Pairing the squares of a quadratic Hamiltonian

A particle in the plane has coordinates x, y and momenta p, q, with [x, p] = [y, q] = i. Find the lowest energy E₀ of H = (p − y)² + (x + q)² + (3x + 3y)² + (y − 2x)².

E₀ is rounded down, and the product state's energy is rounded up. Percentages come from the rounded numbers as printed.

Number the squared operators in order, with [Lⱼ, Lₖ] = icⱼₖ. Then Lⱼ² + Lₖ² ≥ |cⱼₖ|, the difference being (Lⱼ ± iLₖ)†(Lⱼ ± iLₖ). The pairings give
  c₁₂ = −1 − 1 = −2 and c₃₄ = 0: H ≥ 2
  c₁₃ = −3 and c₄₂ = 1: H ≥ 4
  c₁₄ = 2 and c₂₃ = −3: H ≥ 5

Rotating L₂, L₃ and L₄ keeps H, and turns the first pairing's bound into n·(e ± b) for any unit vector n, where e and b are the two columns above. A rotation of all four makes two pairs that commute with each other, so the best n is sharp. Here e + b = (−2, −2, −1) and e − b = (−2, −4, 5), with squared lengths 9 and 45. So E₀ = 3√5 > 6.708.

With symmetrized products, H = 14x² + 14xy + 2xq + 11y² − 2yp + p² + q². The best centred product state has √(14·1) + √(11·1) = √11 + √14 < 7.059, which is 5.2% too high, while the best plain pairing, 5, is 25% too low.